A particle in a convex heptagon

The vertices are A(0, 0), B(4, 0), C(7, 1), D(9, 4), E(7, 5), F(5, 5) and G(0, 2). Bound the lowest eigenvalue λ of the continuum −∇² with hard walls.

Bounds are rounded outwards (lower ones down, upper ones up), and mean energies are rounded up. Gaps and errors come from the printed bounds.

Each side has a linear function d that vanishes on it, and a point's distance from it is d/|∇d|.

side | function | length | value at (5, 5/2) | length/distance
AB | d₁ = y | 4 | 5/2 | 8/5
BC | d₂ = 3y + 4 − x | √10 | 13/2 | 20/13
CD | d₃ = 2y + 19 − 3x | √13 | 9 | 13/9
DE | d₄ = 17 − x − 2y | √5 | 7 | 5/7
EF | d₅ = 5 − y | 2 | 5/2 | 4/5
FG | d₆ = 3x + 10 − 5y | √34 | 25/2 | 68/25
GA | d₇ = x | 2 | 5 | 2/5

The area is S = 30, the perimeter P = 22.835, and the last column adds up to Q = 9.2172. As 3d₂ + 4d₅ + d₆ = 42, the inradius is R ≤ 42/(3√10 + 4 + √34) ≤ 2.175. With j = 2.4048255… the first zero of J₀, the classical inequalities for convex regions give:

name | inequality | bound
Hersch | λ ≥ (π/2R)² | 0.5215
Makai | λ ≥ (πP/4S)² | 0.3573
Faber–Krahn | λ ≥ πj²/S | 0.6056
Pólya–Szegő | λ ≤ j²Q/2S | 0.8885
Pólya | λ ≤ (πP/2S)² | 1.430

Next, |∇ψ|² = (1/13)(2∂xψ + 3∂yψ)² + (1/13)(3∂xψ − 2∂yψ)². The longest chords in these directions are (5/3)×(2, 3) (between F and (5/3, 0)) and (26/19)×(3, −2) (between C and (55/19, 71/19)). On a chord t×v, the squared derivative along v costs at least π²/t², so λ ≥ π²(9/325 + 361/8788) ≥ 0.6787.

Barta's bound is the infimum of −∇²φ/φ for a positive φ. With φ = d₁^0.6 d₂^0.25 d₃^0.65 d₄^0.6 d₅^0.15 d₆^0.7 d₇^0.45 that ratio is

0.24/d₁² + 1.875/d₂² + 2.9575/d₃² + 1.2/d₄² + 0.1275/d₅² + 7.14/d₆² + 0.2475/d₇² − 0.9/(d₁d₂) − 1.56/(d₁d₃) + 1.44/(d₁d₄) + 0.18/(d₁d₅) + 4.2/(d₁d₆) − 2.925/(d₂d₃) + 1.5/(d₂d₄) + 0.225/(d₂d₅) + 6.3/(d₂d₆) + 0.225/(d₂d₇) + 0.78/(d₃d₄) + 0.39/(d₃d₅) + 17.29/(d₃d₆) + 1.755/(d₃d₇) − 0.36/(d₄d₅) − 5.88/(d₄d₆) + 0.54/(d₄d₇) − 1.05/(d₅d₆) − 1.89/(d₆d₇).

Exact Bernstein coefficients on 14 triangles show it to be at least 0.506. At (4.9, 2.4), where d = (2.4, 6.3, 9.1, 7.3, 2.6, 12.7, 4.9), it is 0.5075. This bound is below Faber–Krahn's.

Crouzeix–Raviart elements prove λ₂ ≥ 1.36, so Temple's bound is mean − variance/(1.36 − mean). The trial states are d₁d₂d₃d₄d₅d₆d₇ times a polynomial. The mean energy and variance below belong to the polynomial that is best for Temple, and Rayleigh's upper bound has its own.

degree | terms | mean | variance | Temple | Rayleigh | gap/Rayleigh | time
0 | 1 | 0.9050 | 0.545 | no bound | 0.9050 | – | 9 ms
1 | 3 | 0.9004 | 0.540 | no bound | 0.8804 | – | 10 ms
2 | 6 | 0.8681 | 0.443 | no bound | 0.8309 | – | 10 ms
4 | 15 | 0.8522 | 0.3491 | 0.1647 | 0.8091 | 80% | 20 ms
6 | 28 | 0.8388 | 0.27214 | 0.3166 | 0.8040 | 61% | 40 ms
8 | 45 | 0.8293 | 0.22583 | 0.4037 | 0.8023 | 50% | 60 ms

Lehmann–Goerisch with 936 quintic finite-element functions gives 0.8006103 ≤ λ ≤ 0.8006108. Measured from the latter, Temple's error at degree 8 is about 230 times Rayleigh's. At B, with 161.6°, ψ grows as r^1.11, but these polynomials as r².